# Decoupling the two spins with squares of Cholesky vectors: one C–N π bond and two lone pairs of the molecule CN=CF with its C1–N–C3–F dihedral at 0°

The molecule C₂H₄FN (SMILES CN=CF, with its heavy atoms numbered from the left), with its C1–N–C3–F dihedral at 0°. Bond lengths in Å: N–C3 1.23. We keep 6 electrons in 4 localized RHF/6-31G* orbitals, and freeze the other 26. Filled in the mean field: 1 = p(F), 2 = sp(N), 3 = π(N–C3). Empty: 4 = π*(N–C3). The exchange integrals (pq|pq) listed below are rounded up, to keep the repulsion positive.

H = Σ h_pq E_pq + ½ Σ (pq|rs) (E_pq E_rs − δ_qr E_ps), where E_pq = a†_p↑ a_q↑ + a†_p↓ a_q↓. It is defined by these rounded integrals, in units of 10 millihartree, with h_pq = h_qp and (pq|rs) = (qp|rs) = (rs|pq). Any others are zero.
h11 = −251, h22 = −264, h33 = −249, h44 = −214, h13 = −3, h14 = 1, h34 = −19
(11|11) = 87, (11|22) = 21, (11|33) = 27, (11|44) = 32, (22|22) = 73, (22|33) = 49, (22|44) = 47, (33|33) = 52, (33|44) = 51, (44|44) = 54
(12|12) = 1, (13|13) = 1, (14|14) = 3, (23|23) = 4, (24|24) = 4, (34|34) = 15
(11|13) = 1, (11|14) = 11, (11|34) = −6, (22|13) = −2, (22|14) = −4, (22|34) = 15, (33|13) = −1, (33|14) = −4, (33|34) = 4, (44|14) = −3, (44|34) = 1
(12|24) = −1, (13|34) = −2, (14|34) = −1, (23|24) = 3

Proved bounds are rounded outwards, and the gaps between them come from the printed numbers. Means, estimates and other approximate numbers below are rounded one at a time, so a list of them can miss its exact total in the last digit, and one that shows as zero may just be small. The bounds and gains that are used to compare choices come from unrounded coefficients, so a proof with rounded ones can differ from them. Choices that are combined are tuned again together, so their gains do not simply add.

The aim is to bound the lowest energy E of 6 electrons from below. Every level has a state with three electrons of each spin. One spin then has 4 states, against 16 for both together. So the plan is to pay for the repulsion between opposite spins with squares, and to solve what is left for each spin exactly.

## A trial state

H is small enough to diagonalize numerically, so we use the ground state and its energy to choose a short trial state, allowing up to seven configurations and 26 determinants in all. For an upper bound, mix these configurations, where |↑2↓2⟩ means a†_1↑ a†_2↑ a†_2↓ a†_3↓ a†_4↑ a†_4↓ acting on the vacuum, and so on:
φ1 = |2220⟩
φ2 = |2202⟩
φ3 = |2022⟩
φ4 = |↑2↓2⟩ − |↓2↑2⟩
φ5 = |↑22↓⟩ − |↓22↑⟩
The determinant |2220⟩ has the energy −2·251 − 2·264 − 2·249 + 87 + 73 + 52 + 4·21 + 4·27 + 4·49 − 2·1 − 2·1 − 2·4 = −940. By the Slater–Condon rules, the lower triangle of ⟨φi|H + 940|φj⟩ is
φ1: 0
φ2: 15, 80
φ3: 4, 4, 107
φ4: 2, −10, 0, 204
φ5: −2, 4, 2, −14, 136
Take ψ = 50 φ1 − 9 φ2 − 2 φ3 − φ4 + φ5. Then ⟨ψ|H + 940|ψ⟩ = −7540 and ⟨ψ|ψ⟩ = 2589, so E ≤ −940 − 7540/2589 ≤ −942.91.

## The repulsion between the spins

For one spin, let δn1 be the occupation of orbital 1 less its value in φ1, let T12 = a†_1 a_2 + a†_2 a_1, and so on, and let X_pq be δn_p for p = q and T_pq for p < q. Then
H = −406 + H↑ + H↓ + C, with C = Σ (pq|rs) X_pq↑ X_rs↓.
Here H↑ has all the terms that act only on up electrons, along with the mean field of the down electrons in φ1, and likewise H↓. Eliminate δn4, since the δn add up to zero, and factorize C by Cholesky's method, each time taking the largest remaining diagonal element among the T that excite φ1. With the vectors rounded, and their weights lowered to keep the rest positive,
C = 14.9 L1↑ L1↓ + 3.9 L2↑ L2↓ + 2.9 L3↑ L3↓ + C′
L1 = T34 − 0.47 δn1 + 0.93 δn2 + 0.2 δn3 − 0.13 T13 − 0.07 T14
L2 = T24 − 0.25 T12 + 0.75 T23
L3 = T14 + 4.62 δn1 − 0.01 δn2 − 0.27 δn3 − 0.05 T13 + 0.01 T34
Exact elimination shows that the matrix of C′ is positive too, so C′ is a sum of more such terms.

## The plain squares

The square (L↑ + L↓)² shows that L↑ L↓ ≥ −½ L↑² − ½ L↓². Using this for every term cancels the repulsion within each spin too, and leaves each spin the one-electron operator
F = −278 − 27 δn1 − 19 δn2 − 29 δn3 + 8 δn4 − 6.5 T13 + 4.5 T14 + 3 T34
Its lowest eigenvalue, rounded down and checked in exact arithmetic, gives Onsager's bound, E ≥ −406 − 2·278.7 = −963.4, which is about 20.49 below the upper bound. In φ1, each T_ia from a filled to an empty orbital has ⟨T_ia²⟩ = 1, so these squares have the mean Σ (ia|ia) = 3 + 4 + 15 = 22.

## Squares that nearly vanish

Let A be the anti-Hermitian partner of L, with a†_i a_a − a†_a a_i in place of each such T_ia, and no other terms. Then L + A annihilates φ1. For any w > 0 and any y,
w |L↑ + y A↑ + L↓/4w|² = ½ L↑ L↓ + w |L↑ + y A↑|² + L↓²/16w,
where |B|² = B†B, and the same square with the spins exchanged pays for the other half. The plain square has w = ¼ and y = 0. With y near 1, a larger w lowers φ1 less, but lowers the state that L excites more. Suppose that L has the weight K, and that the state excited by its first T lies Δ above φ1 in F. If nothing else mattered, the best values would be w = √(Δ² + K²)/4K and y = Δ/√(Δ² + K²), and would raise the bound by K + Δ − √(Δ² + K²).

That estimate takes each vector alone, and ignores all other states and terms. The last column is what each really adds to those above it, with every w and y tuned (computed, not proved).

| vector | K | Δ | estimated w | estimated gain | computed gain |
| --- | --- | --- | --- | --- | --- |
| L1 | 14.9 | 37 | 0.7 | 12.01 | 11.24 |
| L2 | 3.9 | 27 | 1.7 | 3.62 | 2.82 |
| L3 | 2.9 | 35 | 3.0 | 2.78 | 3.98 |

Treat L1, L2 and L3, and keep the plain squares for the rest. Each spin is then left with the matrix F − Σ K (w |L + y A|² + L²/16w − ½ L²). Rounding can spoil the best w and y, so for a proof we tune them three times, with different safety margins, and keep the best rounded set.
Tuning gives (w, y) = (0.52, 0.9) for L1, (w, y) = (1, 1.08) for L2 and (w, y) = (0.47, 0.94) for L3. With one spin's occupations written in a row, the diagonal elements of its matrix are then about
1110: −269.7, 1101: −264.7, 1011: −269.3, 0111: −254.2
Its lowest eigenvector has a weight of about 1.00 on the mean field, and its lowest eigenvalue is at least −269.71. So E ≥ −406 − 2·269.71 = −945.42.

The lower bound is at most 2.51 below the upper bound. Evaluating each nonnegative part in ψ shows where that slack lies.

| part | slack |
| --- | --- |
| the squares for L1 | 0.39 |
| the squares for L2 | 0.47 |
| the squares for L3 | 0.67 |
| the plain squares for the rest of C | 0.57 |
| each spin's matrix, above its lowest eigenvalue | 0.42 |
| rounding of the total and of the rows above | −0.01 |

We also tried measuring each X in the squares from a new centre, found by a numerical search. A proof with the new centres raises the bound by only about 0.24, so keep the simpler one.

## Result

So −945.42 ≤ E ≤ −942.91 is proved for this Hamiltonian. The window is 2.51 wide (about 25 millihartree), against the 2.91 by which the upper bound lies below the mean-field determinant. Diagonalizing in floating point gives E ≈ −942.97, which isn't part of the proof.

# The same method for 6 electrons in 4 orbitals of the molecule CN=CF with its C1–N–C3–F dihedral at 80°

The molecule C₂H₄FN (SMILES CN=CF, with its heavy atoms numbered from the left), turned about its N–C3 bond so that the dihedral C1–N–C3–F is 80° (from 0°). Bond lengths in Å: N–C3 1.23. We keep 6 electrons in 4 localized RHF/6-31G* orbitals, and freeze the other 26. Filled in the mean field: 1 = p(F), 2 = sp(N), 3 = sp(N) + p(C3). Empty: 4 = π*(N–C3). The exchange integrals (pq|pq) listed below are rounded up, to keep the repulsion positive.

H = Σ h_pq E_pq + ½ Σ (pq|rs) (E_pq E_rs − δ_qr E_ps), where E_pq = a†_p↑ a_q↑ + a†_p↓ a_q↓. It is defined by these rounded integrals, in units of 10 millihartree, with h_pq = h_qp and (pq|rs) = (qp|rs) = (rs|pq). Any others are zero.
h11 = −249, h22 = −258, h33 = −260, h44 = −214, h13 = −1, h23 = −4, h24 = −1, h34 = −16
(11|11) = 85, (11|22) = 23, (11|33) = 25, (11|44) = 35, (22|22) = 65, (22|33) = 53, (22|44) = 44, (33|33) = 57, (33|44) = 48, (44|44) = 53
(13|13) = 1, (14|14) = 4, (23|23) = 4, (24|24) = 2, (34|34) = 12
(11|13) = −1, (11|14) = 12, (11|23) = −1, (11|24) = −1, (11|34) = −5, (22|13) = −1, (22|14) = −3, (22|23) = 1, (22|24) = 1, (22|34) = 10, (33|13) = −1, (33|14) = −4, (33|24) = 1, (33|34) = 9, (44|13) = 1, (44|14) = −3, (44|24) = −1, (44|34) = −2
(13|14) = −1, (13|34) = −2, (23|24) = 2, (23|34) = 1, (24|34) = 2

The aim is to bound the lowest energy E of 6 electrons from below. Every level has a state with three electrons of each spin. One spin then has 4 states, against 16 for both together.

## A trial state

H is small enough to diagonalize numerically, so we use the ground state and its energy to choose a short trial state, allowing up to seven configurations and 26 determinants in all. For an upper bound, mix these configurations, where |22↑↓⟩ means a†_1↑ a†_1↓ a†_2↑ a†_2↓ a†_3↑ a†_4↓ acting on the vacuum, and so on:
φ1 = |2220⟩
φ2 = |2202⟩
φ3 = |22↑↓⟩ − |22↓↑⟩
φ4 = |2↑2↓⟩ − |2↓2↑⟩
φ5 = |0222⟩
The determinant |2220⟩ has the energy −2·249 − 2·258 − 2·260 + 85 + 65 + 57 + 4·23 + 4·25 + 4·53 − 2·1 − 2·4 = −933. By the Slater–Condon rules, the lower triangle of ⟨φi|H + 933|φj⟩ is
φ1: 0
φ2: 12, 90
φ3: 4, −18, 100
φ4: −2, −2, 18, 54
φ5: 4, 1, 2, 0, 188
Take ψ = 50 φ1 − 7 φ2 − 4 φ3 + 3 φ4 − φ5. Then ⟨ψ|H + 933|ψ⟩ = −5642 and ⟨ψ|ψ⟩ = 2600, so E ≤ −933 − 5642/2600 ≤ −935.17.

## The repulsion between the spins

For one spin, let δn1 be the occupation of orbital 1 less its value in φ1, let T12 = a†_1 a_2 + a†_2 a_1, and so on, and let X_pq be δn_p for p = q and T_pq for p < q. Then
H = −409 + H↑ + H↓ + C, with C = Σ (pq|rs) X_pq↑ X_rs↓.
Eliminate δn4, since the δn add up to zero, and factorize C by Cholesky's method, each time taking the largest remaining diagonal element among the T that excite φ1. With the vectors rounded, and their weights lowered to keep the rest positive,
C = 11.8 L1↑ L1↓ + 3.9 L2↑ L2↓ + 1.6 L3↑ L3↓ + C′
L1 = T34 − 0.25 δn1 + δn2 + 0.92 δn3 − 0.17 T13 + 0.08 T23 + 0.17 T24
L2 = T14 + 3.75 δn1 − 0.25 δn3 − 0.25 T13
L3 = T24 + 0.3 δn1 + 0.09 δn3 + 0.21 T13 + 1.11 T23
Exact elimination shows that the matrix of C′ is positive too, so C′ is a sum of more such terms.

## The plain squares

The square (L↑ + L↓)² shows that L↑ L↓ ≥ −½ L↑² − ½ L↓². Using this for every term cancels the repulsion within each spin too, and leaves each spin the one-electron operator
F = −271 − 28 δn1 − 11.5 δn2 − 27 δn3 + 4.5 δn4 − 6 T13 + 6.5 T14 − 5.5 T23 + 0.5 T24 + 8 T34
Its lowest eigenvalue, rounded down and checked in exact arithmetic, gives Onsager's bound, E ≥ −409 − 2·273.66 = −956.32, which is about 21.15 below the upper bound. In φ1, each T_ia from a filled to an empty orbital has ⟨T_ia²⟩ = 1, so these squares have the mean Σ (ia|ia) = 4 + 2 + 12 = 18.

## Squares that nearly vanish

The last column is what each really adds to those above it, with every w and y tuned (computed, not proved).

| vector | K | Δ | estimated w | estimated gain | computed gain |
| --- | --- | --- | --- | --- | --- |
| L1 | 11.8 | 31.5 | 0.7 | 9.66 | 9.27 |
| L2 | 3.9 | 32.5 | 2.1 | 3.67 | 3.66 |
| L3 | 1.6 | 16 | 2.5 | 1.52 | 1.81 |

Treat L1, L2 and L3, and keep the plain squares for the rest.
Tuning gives (w, y) = (0.4, 1.03) for L1, (w, y) = (0.67, 0.83) for L2 and (w, y) = (0.51, 1.28) for L3. With one spin's occupations written in a row, the diagonal elements of its matrix are then about
1110: −264.8, 1101: −255.9, 1011: −260.0, 0111: −260.3
Its lowest eigenvector has a weight of about 0.88 on the mean field, and its lowest eigenvalue is at least −266.33. So E ≥ −409 − 2·266.33 = −941.66.

The lower bound is at most 6.49 below the upper bound.

| part | slack |
| --- | --- |
| the squares for L1 | 2.02 |
| the squares for L2 | 0.74 |
| the squares for L3 | 0.61 |
| the plain squares for the rest of C | 0.63 |
| each spin's matrix, above its lowest eigenvalue | 2.49 |

## Recentring

Each spin can now move away from the mean field without paying for the repulsion between the two spins' displacements. To make it pay, measure each X from a new centre x. Then
C = Σ (pq|rs) [(X↑ − x)_pq (X↓ − x)_rs + x_pq (X↑ + X↓ − x)_rs].
Treat the first term as before, with the same A, and give each spin its own linear term and half of the constant. The best centres are the means of the X in the lowest state, or mixture of states, that results.

In the present eigenvector, the largest means are about −0.32 for T14, 0.35 for T24 and −0.46 for T34. A numerical search leads to the centres −0.01 for δn1, −0.01 for δn2, −0.05 for δn3, 0.07 for δn4, 0.05 for T13, −0.04 for T14, 0.03 for T23, 0.15 for T24 and −0.09 for T34.
Tuning gives (w, y) = (0.59, 0.93) for L1, (w, y) = (0.56, 1.06) for L2 and (w, y) = (1.04, 1.01) for L3. With one spin's occupations written in a row, the diagonal elements of its matrix are then about
1110: −264.4, 1101: −261.0, 1011: −261.3, 0111: −254.6
Its lowest eigenvector has a weight of about 0.79 on the mean field, and its lowest eigenvalue is at least −264.43. So E ≥ −409 − 2·264.43 = −937.86.

The lower bound is at most 2.69 below the upper bound.

| part | slack |
| --- | --- |
| the squares for L1 | 0.72 |
| the squares for L2 | 0.84 |
| the squares for L3 | 0.34 |
| the plain squares for the rest of C | 0.63 |
| each spin's matrix, above its lowest eigenvalue | 0.17 |
| rounding of the total and of the rows above | −0.01 |

## Result

So −937.86 ≤ E ≤ −935.17 is proved for this Hamiltonian. The window is 2.69 wide (about 27 millihartree), against the 2.17 by which the upper bound lies below the mean-field determinant. Diagonalizing in floating point gives E ≈ −935.22, which isn't part of the proof.

# The same method for 6 electrons in 6 orbitals of the cyanate ion with its N–C bond stretched to 1.55 Å

The cyanate ion (CNO⁻, SMILES N#C[O-]), with its N–C bond stretched from 1.17 to 1.55 Å. It lies along z. Bond lengths in Å: C–O 1.21. We keep 6 electrons in 6 localized RHF/cc-pVDZ orbitals, and freeze the other 16. Filled in the mean field: 1 = σ(N–C), 2 = πx(C–O), 3 = πy(C–O). Empty: 4 = πx*(N–C–O), 5 = πy*(N–C–O), 6 = σ*(N–C). The exchange integrals (pq|pq) listed below are rounded up, to keep the repulsion positive.

H = Σ h_pq E_pq + ½ Σ (pq|rs) (E_pq E_rs − δ_qr E_ps), where E_pq = a†_p↑ a_q↑ + a†_p↓ a_q↓. It is defined by these rounded integrals, in millihartree, with h_pq = h_qp and (pq|rs) = (qp|rs) = (rs|pq). Any others are zero.
h11 = −2425, h22 = −2806, h33 = −2806, h44 = −2025, h55 = −2025, h66 = −1413, h16 = 265, h24 = −186, h35 = −186
(11|11) = 665, (11|22) = 310, (11|33) = 310, (11|44) = 487, (11|55) = 487, (11|66) = 608, (22|22) = 669, (22|33) = 609, (22|44) = 427, (22|55) = 405, (22|66) = 272, (33|33) = 669, (33|44) = 405, (33|55) = 427, (33|66) = 272, (44|44) = 501, (44|55) = 463, (44|66) = 463, (55|55) = 501, (55|66) = 463, (66|66) = 691
(12|12) = 6, (13|13) = 6, (14|14) = 42, (15|15) = 42, (16|16) = 148, (23|23) = 31, (24|24) = 93, (25|25) = 9, (26|26) = 4, (34|34) = 9, (35|35) = 93, (36|36) = 4, (45|45) = 19, (46|46) = 33, (56|56) = 33
(11|16) = −34, (11|24) = −77, (11|35) = −77, (22|16) = −60, (22|24) = 124, (22|35) = 105, (33|16) = −60, (33|24) = 105, (33|35) = 124, (44|16) = −53, (44|24) = −32, (44|35) = −25, (55|16) = −53, (55|24) = −25, (55|35) = −32, (66|16) = 81, (66|24) = −71, (66|35) = −71
(12|14) = −14, (12|26) = −3, (12|46) = 10, (13|15) = −14, (13|36) = −3, (13|56) = 10, (14|26) = 9, (14|46) = −26, (15|36) = 9, (15|56) = −26, (16|24) = 11, (16|35) = 11, (23|25) = 9, (23|34) = 9, (23|45) = 11, (24|35) = 76, (25|34) = 8, (25|45) = −4, (26|46) = −9, (34|45) = −4, (36|56) = −9

The aim is to bound the lowest energy E of 6 electrons from below. Every level has a state with three electrons of each spin. One spin then has 20 states, against 400 for both together.

## A trial state

H is small enough to diagonalize numerically, so we use the ground state and its energy to choose a short trial state, allowing up to seven configurations and 26 determinants in all. For an upper bound, mix these configurations, where |2↑↑↓↓0⟩ means a†_1↑ a†_1↓ a†_2↑ a†_3↑ a†_4↓ a†_5↓ acting on the vacuum, and so on:
φ1 = |222000⟩
φ2 = |2↑↑↓↓0⟩ − |2↑↓↓↑0⟩ − |2↓↑↑↓0⟩ + |2↓↓↑↑0⟩
φ3 = |022002⟩
φ4 = |220020⟩ + |202200⟩
φ5 = |2↑0↓20⟩ − |2↓0↑20⟩ + |20↑2↓0⟩ − |20↓2↑0⟩
φ6 = |022200⟩ + |022020⟩
φ7 = |22↑0↓0⟩ − |22↓0↑0⟩ + |2↑2↓00⟩ − |2↓2↑00⟩
The determinant |222000⟩ has the energy −2·2425 − 2·2806 − 2·2806 + 665 + 669 + 669 + 4·310 + 4·310 + 4·609 − 2·6 − 2·6 − 2·31 = −9241. By the Slater–Condon rules, the lower triangle of ⟨φi|H + 9241|φj⟩ is
φ1: 0
φ2: −288, 5496
φ3: 148, 0, 1754
φ4: 186, −564, 0, 2516
φ5: 0, 2244, 0, −992, 9820
φ6: 84, 0, 66, 12, 0, 2646
φ7: −4, 996, 0, −628, 948, 56, 2820
Take ψ = 200 φ1 + 11 φ2 − 16 φ3 − 14 φ4 − 3 φ5 − 6 φ6 − 5 φ7. Then ⟨ψ|H + 9241|ψ⟩ = −1797000 and ⟨ψ|ψ⟩ = 41340, so E ≤ −9241 − 1797000/41340 ≤ −9284.4.

## The repulsion between the spins

For one spin, let δn1 be the occupation of orbital 1 less its value in φ1, let T12 = a†_1 a_2 + a†_2 a_1, and so on, and let X_pq be δn_p for p = q and T_pq for p < q. Then
H = −4461 + H↑ + H↓ + C, with C = Σ (pq|rs) X_pq↑ X_rs↓.
Eliminate δn6, since the δn add up to zero, and factorize C by Cholesky's method, each time taking the largest remaining diagonal element among the T that excite φ1. Stop at a limit of seven vectors. With the vectors rounded, and their weights lowered to keep the rest positive,
C = 147 L1↑ L1↓ + 91 L2↑ L2↓ + 41 L3↑ L3↓ + 41 L4↑ L4↓ + 30 L5↑ L5↓ + 8 L6↑ L6↓ + 2 L7↑ L7↓ + C′
L1 = T16 − 0.78 δn1 − 0.95 δn2 − 0.95 δn3 − 0.91 δn4 − 0.91 δn5 + 0.07 T24 + 0.07 T35
L2 = T24 + 0.02 δn1 + 2.22 δn2 + 2.01 δn3 + 0.52 δn4 + 0.6 δn5 + 0.01 T16 + 0.82 T35
L3 = T14 − 0.33 T12 + 0.21 T26 − 0.62 T46
L4 = T15 − 0.33 T13 + 0.21 T36 − 0.62 T56
L5 = T35 + 0.02 δn1 + 0.65 δn2 + 1.76 δn3 + 0.53 δn4 + 0.12 δn5 + 0.02 T24
L6 = T25 + T23 + 0.89 T34 − 0.44 T45
L7 = T34 + 0.71 T23 + 0.33 T25 − 0.33 T45
Exact elimination shows that the matrix of C′ is positive too, so C′ is a sum of more such terms.

## The plain squares

The square (L↑ + L↓)² shows that L↑ L↓ ≥ −½ L↑² − ½ L↓². Using this for every term cancels the repulsion within each spin too, and leaves each spin the one-electron operator
F = −2612 − 309.5 δn1 − 36 δn2 − 36 δn3 + 264.5 δn4 + 264.5 δn5 + 434.5 δn6 − 37.5 T16 + 81 T24 + 81 T35
Its lowest eigenvalue, rounded down and checked in exact arithmetic, gives Onsager's bound, E ≥ −4461 − 2·2654.8 = −9770.6, which is about 486.2 below the upper bound. In φ1, each T_ia from a filled to an empty orbital has ⟨T_ia²⟩ = 1, so these squares have the mean Σ (ia|ia) = 42 + 42 + 148 + 93 + 9 + 4 + 9 + 93 + 4 = 444.

## Squares that nearly vanish

The last column is what each really adds to those above it, with every w and y tuned (computed, not proved).

| vector | K | Δ | estimated w | estimated gain | computed gain |
| --- | --- | --- | --- | --- | --- |
| L1 | 147 | 744 | 1.3 | 132.6 | 127.4 |
| L2 | 91 | 300.5 | 0.9 | 77.5 | 137.9 |
| L3 | 41 | 574 | 3.5 | 39.5 | 30.0 |
| L4 | 41 | 574 | 3.5 | 39.5 | 27.7 |
| L5 | 30 | 300.5 | 2.5 | 28.5 | 28.4 |
| L6 | 8 | 300.5 | 9.4 | 7.9 | 25.8 |
| L7 | 2 | 300.5 | 37.6 | 2.0 | 2.9 |

Treat L1, L2, L3, L4, L5 and L6, and keep the plain squares for the rest.
Tuning gives (w, y) = (0.88, 0.96) for L1, (w, y) = (0.37, 0.96) for L2, (w, y) = (0.71, 0.96) for L3, (w, y) = (0.69, 0.96) for L4, (w, y) = (0.45, 1.2) for L5 and (w, y) = (1.74, 1.65) for L6. With one spin's occupations written in a row, the lowest diagonal elements of its matrix are then about
111000: −2457, 110100: −2338, 101100: −2330, 110010: −2356, 101010: −2355, 100110: −2396, 011001: −2297, 000111: −2381
Its lowest eigenvector has a weight of about 0.82 on the mean field, and its lowest eigenvalue is at least −2466.2. So E ≥ −4461 − 2·2466.2 = −9393.4.

The lower bound is at most 109.0 below the upper bound.

| part | slack |
| --- | --- |
| the squares for L1 | 6.4 |
| the squares for L2 | 27.6 |
| the squares for L3 | 6.0 |
| the squares for L4 | 6.2 |
| the squares for L5 | 8.3 |
| the squares for L6 | 14.3 |
| the plain squares for the rest of C | 17.9 |
| each spin's matrix, above its lowest eigenvalue | 22.2 |
| rounding of the total and of the rows above | 0.1 |

## Recentring

Each spin can now move away from the mean field without paying for the repulsion between the two spins' displacements. To make it pay, measure each X from a new centre x.

In the present eigenvector, the largest means are about −0.09 for δn3, −0.49 for T24 and −0.49 for T35. With every vector treated, and the centres tuned to suit, going back to the plain square would lose about 1.9 for L7 (computed, not proved). So treat the same vectors as before. For that choice, a numerical search leads to the centres −0.01 for δn1, −0.03 for δn2, −0.03 for δn3, 0.03 for δn4, 0.03 for δn5, 0.01 for δn6, 0.02 for T16, −0.05 for T24 and −0.01 for T35.
Tuning gives (w, y) = (0.94, 0.96) for L1, (w, y) = (0.53, 0.77) for L2, (w, y) = (0.86, 0.98) for L3, (w, y) = (0.86, 0.98) for L4, (w, y) = (0.57, 0.93) for L5 and (w, y) = (1.09, 1.26) for L6. With one spin's occupations written in a row, the lowest diagonal elements of its matrix are then about
111000: −2443, 101100: −2311, 110010: −2330, 100110: −2321, 011001: −2318, 001101: −2281, 010011: −2301, 000111: −2387
Its lowest eigenvector has a weight of about 0.97 on the mean field, and its lowest eigenvalue is at least −2444.9. So E ≥ −4461 − 2·2444.9 = −9350.8.

The lower bound is at most 66.4 below the upper bound.

| part | slack |
| --- | --- |
| the squares for L1 | 5.9 |
| the squares for L2 | 17.7 |
| the squares for L3 | 4.8 |
| the squares for L4 | 4.8 |
| the squares for L5 | 5.9 |
| the squares for L6 | 3.4 |
| the plain squares for the rest of C | 18.0 |
| each spin's matrix, above its lowest eigenvalue | 5.9 |

## Result

So −9350.8 ≤ E ≤ −9284.4 is proved for this Hamiltonian. The window is 66.4 millihartree wide, against the 43.4 by which the upper bound lies below the mean-field determinant. Diagonalizing in floating point gives E ≈ −9286.5, which isn't part of the proof.